Raising a lower bound with batches of operators: 4 electrons in 4 orbitals of Ge₂ at 3.95 Å

Ge₂, with its nuclei 3.95 Å apart along z. We keep 4 electrons in 4 localized RHF/def2-TZVP orbitals, and freeze the other 60. Filled in the mean field: 1 = s(Ge1), 2 = π(Ge1–Ge2). Empty: 3 = p(Ge1), 4 = π*(Ge1–Ge2).

Let a_p and b_p remove an up and a down electron from orbital p, and E_pq = a_p†a_q + b_p†b_q. Then H = Σ h_pq E_pq + ½ Σ (pq|rs) (E_pq E_rs − δ_qr E_ps) is defined by these rounded integrals, with h_pq = h_qp and (pq|rs) = (qp|rs) = (rs|pq). Any others are set to zero. That can drop small repulsion integrals. With that and the rounding, this H is only a model of the active space. Energies are in millihartree.
h11 = −1406, h22 = −841, h33 = −1053, h44 = −846, h24 = −189
(11|11) = 414, (11|22) = 232, (11|33) = 366, (11|44) = 247, (22|22) = 226, (22|33) = 215, (22|44) = 235, (33|33) = 362, (33|44) = 224, (44|44) = 247
(12|12) = 33, (13|13) = 79, (14|14) = 41, (23|23) = 10, (24|24) = 105, (34|34) = 11
(11|24) = 113, (33|24) = 92
(12|14) = 37, (23|34) = 10

E₀ is the lowest energy of this finite-basis H for N↑ = 2 up and N↓ = 2 down electrons. Write u_p = a_p†a_p and d_p = b_p†b_p for the occupations. ⟨H⟩ is linear in the moments, the expectation values of normal-ordered products, which make up the reduced density matrices (RDMs). As H is real, we can take the state to be real, so that a product and its adjoint have the same moment. We also average every state over exchanging up and down, so that ⟨d1⟩ = ⟨u1⟩ and so on. Minimizing ⟨H⟩ over all values of the moments that meet a chosen set of necessary conditions is a semidefinite program, and gives a lower bound (the variational 2-RDM method, or bootstrap).

The N-representability conditions that we impose are:
- Sum rules: ⟨(N↑ − 2)X⟩ = ⟨(N↓ − 2)X⟩ = 0, where X is 1, a_p†a_q or b_p†b_q.
- The square O†O has ⟨O†O⟩ ≥ 0 for every real combination O of the operators in a chosen basis, so that their moment matrix ⟨A†B⟩ is positive semidefinite. It has a block for each way of changing N↑ and N↓, up to exchanging them: a†a (with b†b and 1), a†b, aa, ba, a†a†, a†b†, a and a†. Complete blocks give the P (pair), Q (hole pair) and G (particle–hole) conditions.

For a cubic operator O, the three-body terms cancel in the anticommutator {O†, O} = O†O + OO†, which we take as its square. So ⟨{O†, O}⟩ ≥ 0 is one more condition on the same moments (Erdahl). Cubic operators in the basis get blocks of their own, with entries ⟨{A†, B}⟩. The blocks are a†aa (with b†ba) and b†aa, which if complete give the T2 condition, and aaa and baa, which give T1.

This H is small enough to diagonalize, so we do that first. To make a trial state, we take the main kets of the exact lowest state, and optimize and round their amplitudes. This trial state, which we don't normalize, gives an upper bound. In its kets, pq creates the singlet pair a_p†b_q† + a_q†b_p†, and pp creates a_p†b_p†.
ψ = 200|11 22⟩ − 153|11 44⟩ − 25|22 33⟩ + 19|33 44⟩ − 3|22 44⟩
Its energy is U ≈ −3082.975, and its correlation energy, counted from its first ket, is 91. The orbitals hold 1.97, 1.26, 0.03 and 0.74 electrons. By the gap we mean U minus the lower bound, and by a gain or loss a rise or fall of the lower bound. We also use E₀ to judge our progress and decide when to stop.

We start with every linear and quadratic operator in the basis. The bound is then −3084.915.

For a large molecule, one solve for each operator is too slow, so here we add batches of up to 4. A candidate is an operator or small group that would give its block a negative eigenvalue at the minimizer, and its square is that of the lowest eigenvector. In each round we shortlist up to 80 candidates, by cheap estimates that use ψ. Choices are made before rounding, and ties or very near ties are broken arbitrarily. Gains, losses and computed bounds follow from the rounded gaps, so a very small gain or loss shows as zero. Moments, matrix entries, weights and other diagnostics are each rounded from unrounded values, so they can disagree in the last digits, or show as zero when small. Numbers are computed in floating point unless they are called proved. Proved bounds are rounded outwards, and the windows between them come from the printed numbers, as do percentages. By the minimizer we mean the optimal moments, taken near their analytic centre if they aren't unique.

If a square averages to −v at the minimizer, forcing it up to zero should raise the bound by about kv²/2, where k is its stiffness. A new operator often gains more than that, since it allows other squares too. One extra solve gives the stiffness of every square: 1/k = gᵀ(∇²Φ)⁻¹g, where g is the gradient of that average with respect to the independent moments, and Φ = −μ Σ log det is the interior-point solver's barrier, summed over the blocks and scalar inequalities, at the central path's point with μ = gap/200.

Candidates can overlap, if they push the minimizer the same way. With C_ij = g_iᵀ(∇²Φ)⁻¹g_j, the overlap of two is C_ij/√(C_ii C_jj), and a batch's joint estimate is the maximum of w·v − wᵀCw/2 over weights w ≥ 0. We fill batches in several ways: by violation per operator, by estimate per operator, by whatever adds most to the joint estimate per operator, and by estimate within each of the two most promising blocks, if that gives a full batch that is new. We then solve again for each batch and keep the best. The gains of single candidates and pairs are shown only for comparison, and the pairs are mostly those with the lowest and highest overlaps.

The dual solution is a certificate: it writes ⟨H⟩ as the bound plus nonnegative terms, such as weighted squares. A term's slack is its value in ψ, so the slacks add up to the gap and show where the bound, or ψ, falls short. In a tight certificate, an operator's square can therefore have a large weight only if the operator nearly annihilates ψ. A certificate's split into squares isn't unique, so squares that we quote in different places can come from different splits.

Round 1. The gap is 1.940.
Slack in each block or other part of the certificate, leaving out any that rounds to zero: a†a 0.19, a†b 0.03, ba 0.44, a†b† 1.28.
Terms with most slack, taking at most one from each block: the square of a1†b4† + a4†b1† + 0.89 a1†b2† + 0.89 a2†b1† with weight 33 has 0.94; the square of b4a3 + b3a4 + 0.97 b3a2 + 0.97 b2a3 with weight 10 has 0.30.
The candidates in any of the batches:
add | lowest eigenvector of the enlarged matrix | eigenvalue −v | eigenvector's square in ψ | k | kv²/2 | gain
u1a4, b1†b2a1, b1†b4a1, d1a4 | 0.7 b1†b2a1 + 0.5 b1†b4a1 − 0.4 u1a4 + 0.4 d1a4 | −0.011 | 0 | 15000 | 0.91 | 0.709
b2†a3a1, b4†a3a1 | 0.9 b2†a3a1 − 0.5 b4†a3a1 | −0.0071 | 0.00014 | 2000 | 0.050 | 0.077
b3†a4a2 | b3†a4a2 | −0.0069 | 0.00014 | 5200 | 0.12 | 0.150
b3a2a1, b2a3a1, b4a3a1, b3a4a1 | 0.6 b4a3a1 + 0.5 b2a3a1 + 0.4 b3a4a1 + 0.4 b3a2a1 | −0.011 | 0 | 14000 | 0.85 | 0.398
b3a3a1 | b3a3a1 | −0.0069 | 0.00014 | 5200 | 0.12 | 0.150
Some pairs of them:
one | other | overlap | gain from both
u1a4, b1†b2a1, b1†b4a1, d1a4 | b2†a3a1, b4†a3a1 | 0.14 | 0.709
u1a4, b1†b2a1, b1†b4a1, d1a4 | b3a2a1, b2a3a1, b4a3a1, b3a4a1 | 0.31 | 1.143
b3†a4a2 | b3a3a1 | 1.00 | 0.150
b3a2a1, b2a3a1, b4a3a1, b3a4a1 | b3a3a1 | 0.72 | 0.540
The batches:
filled by | candidates | sum of estimates | joint estimate | gain
most violated | b3†a4a2; b3a3a1; b2†a3a1, b4†a3a1 | 0.290 | 0.12 | 0.150
highest estimates | u1a4, b1†b2a1, b1†b4a1, d1a4 | 0.91 | 0.92 | 0.709
best joint estimate | u1a4, b1†b2a1, b1†b4a1, d1a4 | 0.91 | 0.92 | 0.709
block baa only | b3a2a1, b2a3a1, b4a3a1, b3a4a1 | 0.85 | 0.89 | 0.398
We keep u1a4, b1†b2a1, b1†b4a1 and d1a4. To see why u1a4 and d1a4 go together, note that (u1a4)†|11 22⟩ = (d1a4)†|11 22⟩. So this ket of ψ is annihilated by the adjoint of u1a4 − d1a4. Its square averages to 0 in ψ, against 1.0 for u1a4 alone. The new certificate has u1a4 in the square of b1†b4a1 + 0.96 b1†b2a1 − 0.91 u1a4 + 0.91 d1a4, with weight 32, and its cross terms with u1a4 supply 57 of the coefficient 148 of ⟨a1†b2†b1a4⟩ in ⟨H⟩.

Round 2. The gap is 1.231.
The candidates in any of the batches:
add | eigenvector | −v | in ψ | k | kv²/2 | gain
b1†b3a1 | b1†b3a1 | −0.0094 | 0 | 2700 | 0.12 | 0.080
b1†a2a1 | b1†a2a1 | −0.0060 | 0 | 3600 | 0.065 | 0.039
b1†a4a1 | b1†a4a1 | −0.0034 | 0 | 11000 | 0.064 | 0.057
b2†a4a3, b3†a4a2, b4†a3a2 | 0.7 b4†a3a2 + 0.5 b3†a4a2 + 0.5 b2†a4a3 | −0.0079 | 0.00045 | 26000 | 0.81 | 0.230
b4†a4a3 | b4†a4a3 | −0.0042 | 0 | 840 | 0.007 | 0.011
b3a2a1, b2a3a1, b4a3a1, b3a4a1 | 0.7 b3a4a1 + 0.5 b4a3a1 + 0.4 b3a2a1 + 0.3 b2a3a1 | −0.012 | 0 | 11000 | 0.79 | 0.434
b1a4a3 | b1a4a3 | −0.0060 | 0 | 3600 | 0.065 | 0.039
Some pairs of them:
one | other | overlap | gain from both
b1†b3a1 | b1a4a3 | 0.87 | 0.080
b1†a2a1 | b1a4a3 | 1.00 | 0.039
b1†a4a1 | b3a2a1, b2a3a1, b4a3a1, b3a4a1 | 0.13 | 0.476
b4†a4a3 | b3a2a1, b2a3a1, b4a3a1, b3a4a1 | −0.11 | 0.439
The batches:
filled by | candidates | sum of estimates | joint estimate | gain
most violated | b1†b3a1; b1†a2a1; b1a4a3; b4†a4a3 | 0.257 | 0.12 | 0.081
highest estimates | b2†a4a3, b3†a4a2, b4†a3a2; b1†b3a1 | 0.93 | 0.88 | 0.296
best joint estimate | b2†a4a3, b3†a4a2, b4†a3a2; b1†b3a1 | 0.93 | 0.88 | 0.296
block b†aa only | b2†a4a3, b3†a4a2, b4†a3a2; b1†a4a1 | 0.874 | 0.84 | 0.278
block baa only | b3a2a1, b2a3a1, b4a3a1, b3a4a1 | 0.79 | 0.76 | 0.434
We keep b3a2a1, b2a3a1, b4a3a1 and b3a4a1. Since b3a2a1 takes an electron from the nearly empty p(Ge1), and its adjoint puts an electron into the nearly full s(Ge1), both nearly annihilate ψ, and its square averages to about 0 there. The new certificate has b3a2a1 in the square of b3a4a1 + 0.92 b3a2a1 + 0.64 b2a3a1 + 0.63 b4a3a1, with weight 16, and its cross terms with b3a2a1 supply 19 of the coefficient 40 of ⟨a2†b3†b4a3⟩ in ⟨H⟩.

Round 3. The gap is 0.797.
Slack by part: a†a 0.11, a†b 0.01, aa 0.01, ba 0.37, a†a† 0.01, a†b† 0.29.
Terms with most slack: the square of b3a3 − 0.07 b4a4 + 0.06 b1a1 − 0.05 b2a2 + … with weight 70 has 0.33; the square of a1†b4† + a4†b1† + 0.58 a1†b2† + 0.58 a2†b1† with weight 5.9 has 0.14; the square of a2†a4 + b2†b4 − 0.8 u2 + 1.52 + … with weight 55 has 0.11.
The candidates in any of the batches:
add | eigenvector | −v | in ψ | k | kv²/2 | gain
b1†b3a1 | b1†b3a1 | −0.0047 | 0 | 2700 | 0.030 | 0.036
b1†a2a1 | b1†a2a1 | −0.0025 | 0 | 3400 | 0.011 | 0.011
b1†a4a1 | b1†a4a1 | −0.0023 | 0 | 15000 | 0.040 | 0.042
b2†a4a3, b3†a4a2, b4†a3a2 | 0.7 b4†a3a2 + 0.5 b2†a4a3 + 0.5 b3†a4a2 | −0.0074 | 0.00050 | 24000 | 0.66 | 0.259
b2a2a1, b3a3a1, b4a4a1 | 0.7 b4a4a1 + 0.5 b2a2a1 − 0.5 b3a3a1 | −0.0074 | 0.00050 | 24000 | 0.66 | 0.259
b1a3a2 | 0.9 b1a3a2 − 0.2 b3a4a1 − 0.2 b3a2a1 + 0.03 b4a3a1 + … | −0.0032 | 0 | 19000 | 0.10 | 0.138
b1a4a3 | 0.8 b1a4a3 + 0.5 b3a4a1 + 0.2 b4a3a1 + 0.1 b3a2a1 + … | −0.0046 | 0 | 5400 | 0.057 | 0.314
Some pairs of them:
one | other | overlap | gain from both
b1†b3a1 | b1†a2a1 | 0.91 | 0.036
b1†b3a1 | b1†a4a1 | 0.47 | 0.056
b1†a2a1 | b1a3a2 | −0.45 | 0.209
b2†a4a3, b3†a4a2, b4†a3a2 | b2a2a1, b3a3a1, b4a4a1 | 1.00 | 0.259
The batches:
filled by | candidates | sum of estimates | joint estimate | gain
most violated | b1†b3a1; b1a4a3; b1a3a2; b1†a2a1 | 0.198 | 0.21 | 0.382
highest estimates | b2†a4a3, b3†a4a2, b4†a3a2; b1a3a2 | 0.76 | 0.80 | 0.531
best joint estimate | b2†a4a3, b3†a4a2, b4†a3a2; b1a3a2 | 0.76 | 0.80 | 0.531
block baa only | b2a2a1, b3a3a1, b4a4a1; b1a3a2 | 0.76 | 0.80 | 0.531
block b†aa only | b2†a4a3, b3†a4a2, b4†a3a2; b1†a4a1 | 0.700 | 0.71 | 0.279
We keep b2†a4a3, b3†a4a2, b4†a3a2 and b1a3a2. Note that (b4†a3a2)†|11 44⟩ = (b2†a4a3)†|11 22⟩. These kets have amplitudes −153 and 200 in ψ, so they cancel in the adjoint of b4†a3a2 + 0.77 b2†a4a3. Its square averages to 0.0017 in ψ, against 0.37 for b4†a3a2 alone. The new certificate has b2†a4a3 in the square of b3†a4a2 + 0.57 b4†a3a2 + 0.43 b2†a4a3, with weight 54.

Round 4. The gap is 0.266.
The candidates in any of the batches:
add | eigenvector | −v | in ψ | k | kv²/2 | gain
b1†b3a1 | b1†b3a1 | −0.0033 | 0 | 11000 | 0.060 | 0.066
b1†a2a1 | b1†a2a1 | −0.0046 | 0 | 10000 | 0.11 | 0.152
b1†a3a1 | 0.8 b3†a4a2 + 0.5 b4†a3a2 + 0.4 b2†a4a3 − 0.04 b1†a3a1 | −0.0000072 | 0.00010 | 3800000 | <0.001 | 0.001
b2†a3a2, b4†a4a3 | 0.7 b4†a4a3 + 0.5 b2†a3a2 + 0.4 b4†a3a2 + 0.3 b2†a4a3 + … | −0.0062 | 0.00029 | 12000 | 0.23 | 0.184
b4†a4a3 | 0.8 b4†a4a3 + 0.4 b4†a3a2 + 0.4 b3†a4a2 + 0.3 b2†a4a3 | −0.0031 | 0.00026 | 9500 | 0.046 | 0.079
b4a2a1, b2a4a1 | 0.9 b4a2a1 + 0.5 b2a4a1 | −0.0036 | 0 | 53000 | 0.34 | 0.147
b1a4a3 | 0.9 b1a4a3 − 0.3 b1a3a2 + 0.2 b3a4a1 + 0.1 b3a2a1 + … | −0.0058 | 0 | 8700 | 0.15 | 0.160
Some pairs of them:
one | other | overlap | gain from both
b1†b3a1 | b1†a2a1 | 0.93 | 0.152
b1†b3a1 | b4†a4a3 | −0.39 | 0.144
b1†a2a1 | b1a4a3 | 0.96 | 0.160
The batches:
filled by | candidates | sum of estimates | joint estimate | gain
most violated | b1a4a3; b1†a2a1; b1†b3a1; b4†a4a3 | 0.366 | 0.21 | 0.177
highest estimates | b4a2a1, b2a4a1; b1a4a3; b1†a2a1 | 0.60 | 0.35 | 0.168
best joint estimate | b4a2a1, b2a4a1; b1†b3a1; b1†a3a1 | 0.400 | 0.36 | 0.157
block b†aa only | b2†a3a2, b4†a4a3; b1†a2a1; b1†a3a1 | 0.34 | 0.28 | 0.202
We keep b1†a2a1, b1†a3a1, b2†a3a2 and b4†a4a3.

With 16 operators added, the bound is −3083.039 and the gap is 0.064. We stop here, because little is left to gain in this way.

To judge what completing one block would gain, we can add up kv²/2 over the negative eigenvectors that it would have at the last minimizer:
block | lowest eigenvalue | Σ kv²/2 | gain
a†aa | −0.00047 | 0.012 | 0.046
b†aa | −0.00015 | 0.003 | 0.006
aaa | 0 | 0 | 0.000
baa | −0.00015 | 0.003 | 0.006
Completing every cubic block would leave a gap of 0.017.

Call an orbital full if it holds over 1.5 electrons in ψ, empty if under 0.5, and otherwise half-full. This is what the bound loses when a whole class of operators is taken out of the basis, leaving aside the constant and any linear operators:
takes electrons from | puts them into | operators | loss
full, half-full | full | 5 | 0.840
empty, full | full | 1 | 0.000
empty, half-full | half-full | 4 | 0.258
half-full, half-full | empty | 1 | 0.262
empty, full, half-full | – | 5 | 0.793

The sum-of-squares certificate for the conditions that we chose, rounded to rational numbers and verified in exact arithmetic, proves E₀ ≥ −3083.040. These are some of its main squares:
weight | operator | slack
612 | a1†b1† + 0.12 a3†b3† + 0.06 a2†b4† + 0.06 a4†b2† + … | 0.028
73 | b4a4 + 0.77 b2a2 + 0.57 b3a3 − 0.28 b4a2 + … | 0.018
16 | a2†a4 + b2†b4 + 0.77 a4†a2 + 1.27 + … | 0.005
135 | b3†a4a2 + 0.26 b4†a3a2 − 0.19 b4†a4a3 + 0.19 b2†a4a3 + … | 0.007
98 | b1†b4a1 + 0.85 b1†b2a1 − 0.23 u1a4 + 0.23 d1a4 | 0
70 | b4†a4a3 + 0.83 b2†a3a2 + 0.18 b4†a3a2 + 0.15 b2†a4a3 + … | 0.006
Note that b2†b4|11 44⟩ = a4†a2|11 22⟩. These kets have amplitudes −153 and 200 in ψ, so they cancel in b2†b4 + 0.77 a4†a2. Its square averages to less than 0.0001 in ψ, against 0.37 for b2†b4 alone.

With the trial state, we have proved −3083.040 ≤ E₀ ≤ −3082.975, a window of 0.065, or 0.071% of ψ's correlation energy. Our earlier diagonalization gave E₀ ≈ −3082.987, so the lower bound is off by 0.053 and the upper by 0.012.